A sum of squares for the Ising model in a tilted field on an open chain of four sites

Each site has a spin ½ with Pauli matrices X, Y, Z, and a string is a product of these. Enclose the lowest eigenvalue E₀ of
  (a) H = −Z₁Z₂ − Z₂Z₃ − Z₃Z₄ − 2X₁ − X₂ − X₃ − 2X₄ − Z₁ − 2Z₂ − 2Z₃ − Z₄
  (b) H = −3Z₁Z₂ − 3Z₂Z₃ − 3Z₃Z₄ − 5X₁ − 5X₂ − 5X₃ − 5X₄ − 2Z₁ − 2Z₂ − 2Z₃ − 2Z₄
  (c) H = 2Z₁Z₂ + Z₂Z₃ + 2Z₃Z₄ − 5X₁ − X₂ − X₃ − 5X₄ − Z₁ − Z₂ − Z₃ − Z₄

Bounds are rounded outwards (lower ones down, upper ones up). Unless stated otherwise, percentages come from the rounded numbers as printed.

(a) Giving each term its own lowest eigenvalue, E₀ ≥ −15. The aim is to write the energy as a constant plus squares A†A, whose means cannot be negative. H is unchanged by the site permutation (1 4)(2 3). Average the ground state over the group that this generates, and write ≃ between operators that then have equal means. Then H ≃ −2Z₁Z₂ − Z₂Z₃ − 4X₁ − 2X₂ − 2Z₁ − 4Z₂. In A†A, two strings with real coefficients leave a cross term only if they commute, and a relative factor i reverses that. Take
  A₁ = 6 − Z₂Z₃ − 2X₂ − 5Z₂
    A₁² = 66 − 12Z₂Z₃ − 24X₂ − 60Z₂ + 10Z₃ ≃ 66 − 12Z₂Z₃ − 24X₂ − 50Z₂
  A₂ = 3 − Z₃Z₄ − 2X₄ − Z₄
    A₂² = 15 − 6Z₃Z₄ − 12X₄ − 6Z₄ + 2Z₃ ≃ 15 − 6Z₁Z₂ − 12X₁ − 6Z₁ + 2Z₂
Let W = A₁² + 4A₂², and compare it with the energy term by term:
operator | coefficient in W | in 12H
Z₁Z₂ | 4·(−6) = −24 | −24
Z₂Z₃ | −12 | −12
X₁ | 4·(−12) = −48 | −48
X₂ | −24 | −24
Z₁ | 4·(−6) = −24 | −24
Z₂ | −50 + 4·2 = −42 | −48
1 | 66 + 4·15 = 126 | 0
So 12H ≃ W − 126 − 6Z₂. As ⟨W⟩ ≥ 0 and no string's mean exceeds 1 in size, E₀ ≥ (−126 − 6)/12 = −11.

For an upper bound, take these blocks side by side (unnormalized, with Z = 1 on ↑):
  5|↑⟩ + 2|↓⟩ on site 1, with ⟨X₁⟩ = 20/29, ⟨Z₁⟩ = 21/29
  7|↑↑⟩ + |↑↓⟩ + |↓↑⟩ on sites 2 and 3, with ⟨X₂⟩ = ⟨X₃⟩ = 14/51, ⟨Z₂⟩ = ⟨Z₃⟩ = 49/51, ⟨Z₂Z₃⟩ = 47/51
  5|↑⟩ + 2|↓⟩ on site 4, with ⟨X₄⟩ = 20/29, ⟨Z₄⟩ = 21/29
A term's mean is the product of its parts' means in the blocks. This gives ⟨H⟩ = −(21/29)·(49/51) − 47/51 − (49/51)·(21/29) − 2·(20/29) − 14/51 − 14/51 − 2·(20/29) − 21/29 − 2·(49/51) − 2·(49/51) − 21/29 ≤ −10.9121.

Hence −11 ≤ E₀ ≤ −10.9121, a gap of 0.81% of the trial energy's depth below the spectrum's mean (at 0). Numerically (uncertified) E₀ ≈ −10.9307, so the lower bound has 79% of the slack. Of the unrounded lower bound's slack in the ground state, in shares rounded to add up, the squares in turn hold 35%, 37%, and the leftover terms 28%.

(b) Term by term, E₀ ≥ −37. Average as before. Then H ≃ −6Z₁Z₂ − 3Z₂Z₃ − 10X₁ − 10X₂ − 4Z₁ − 4Z₂. Take
  A₁ = 5Z₃Z₄ − 3Z₄ − 4iY₃Z₄ − Z₂Z₄
    A₁†A₁ = 51 − 30Z₃ − 40X₃ − 10Z₂Z₃ + 6Z₂ ≃ 51 − 24Z₂ − 40X₂ − 10Z₂Z₃
  A₂ = 6 − 3Z₃Z₄ − 5X₄ − 2Z₄
    A₂² = 74 − 36Z₃Z₄ − 60X₄ − 24Z₄ + 12Z₃ ≃ 74 − 36Z₁Z₂ − 60X₁ − 24Z₁ + 12Z₂
Let W = 3A₁†A₁ + 2A₂²:
operator | in W | in 12H
Z₁Z₂ | 2·(−36) = −72 | −72
Z₂Z₃ | 3·(−10) = −30 | −36
X₁ | 2·(−60) = −120 | −120
X₂ | 3·(−40) = −120 | −120
Z₁ | 2·(−24) = −48 | −48
Z₂ | 3·(−24) + 2·12 = −48 | −48
1 | 3·51 + 2·74 = 301 | 0
So 12H ≃ W − 301 − 6Z₂Z₃. Thus E₀ ≥ (−301 − 6)/12 = −307/12 ≥ −25.5834.

For an upper bound, take these blocks side by side:
  2|↑⟩ + |↓⟩ on site 1, with ⟨X₁⟩ = 4/5, ⟨Z₁⟩ = 3/5
  6|↑↑⟩ + 2|↑↓⟩ + 2|↓↑⟩ + |↓↓⟩ on sites 2 and 3, with ⟨X₂⟩ = ⟨X₃⟩ = 28/45, ⟨Z₂⟩ = ⟨Z₃⟩ = 7/9, ⟨Z₂Z₃⟩ = 29/45
  2|↑⟩ + |↓⟩ on site 4, with ⟨X₄⟩ = 4/5, ⟨Z₄⟩ = 3/5
This gives ⟨H⟩ = −3·(3/5)·(7/9) − 3·(29/45) − 3·(7/9)·(3/5) − 5·(4/5) − 5·(28/45) − 5·(28/45) − 5·(4/5) − 2·(3/5) − 2·(7/9) − 2·(7/9) − 2·(3/5) = −367/15 ≤ −24.4666.

Hence −25.5834 ≤ E₀ ≤ −24.4666, a gap of 4.6% of the trial energy's depth below the spectrum's mean (at 0). Numerically E₀ ≈ −24.7082, so the lower bound has 78% of the slack. The squares hold 33%, 44%, and the leftover terms 23%.

(c) Term by term, E₀ ≥ −21. Average as before. Then H ≃ 4Z₁Z₂ + Z₂Z₃ − 10X₁ − 2X₂ − 2Z₁ − 2Z₂. Take
  A₁ = 6 + 2Z₃Z₄ − 5X₄ − Z₄
    A₁² = 66 + 24Z₃Z₄ − 60X₄ − 12Z₄ − 4Z₃ ≃ 66 + 24Z₁Z₂ − 60X₁ − 12Z₁ − 4Z₂
  A₂ = 3 + Z₂Z₃ − 2X₃ − Z₃
    A₂² = 15 + 6Z₂Z₃ − 12X₃ − 6Z₃ − 2Z₂ ≃ 15 + 6Z₂Z₃ − 12X₂ − 8Z₂
Let W = A₁² + A₂²:
operator | in W | in 6H
Z₁Z₂ | 24 | 24
Z₂Z₃ | 6 | 6
X₁ | −60 | −60
X₂ | −12 | −12
Z₁ | −12 | −12
Z₂ | −4 − 8 = −12 | −12
1 | 66 + 15 = 81 | 0
So 6H ≃ W − 81. As ⟨W⟩ ≥ 0, E₀ ≥ −27/2 = −13.5.

For an upper bound, take these blocks side by side:
  5|↑↑⟩ + 5|↑↓⟩ + 6|↓↑⟩ + 3|↓↓⟩ on sites 1 and 2, with ⟨X₁⟩ = 18/19, ⟨Z₁⟩ = 1/19, ⟨X₂⟩ = 86/95, ⟨Z₂⟩ = 27/95, ⟨Z₁Z₂⟩ = −27/95
  5|↑↑⟩ + 6|↑↓⟩ + 5|↓↑⟩ + 3|↓↓⟩ on sites 3 and 4, with ⟨X₃⟩ = 86/95, ⟨Z₃⟩ = 27/95, ⟨X₄⟩ = 18/19, ⟨Z₄⟩ = 1/19, ⟨Z₃Z₄⟩ = −27/95
This gives ⟨H⟩ = 2·(−27/95) + (27/95)·(27/95) + 2·(−27/95) − 5·(18/19) − 86/95 − 86/95 − 5·(18/19) − 1/19 − 27/95 − 27/95 − 1/19 ≤ −13.0139.

Hence −13.5 ≤ E₀ ≤ −13.0139, a gap of 3.7% of the trial energy's depth below the spectrum's mean (at 0). Numerically E₀ ≈ −13.2077, so the lower bound has 60% of the slack. The squares hold 35%, 65%.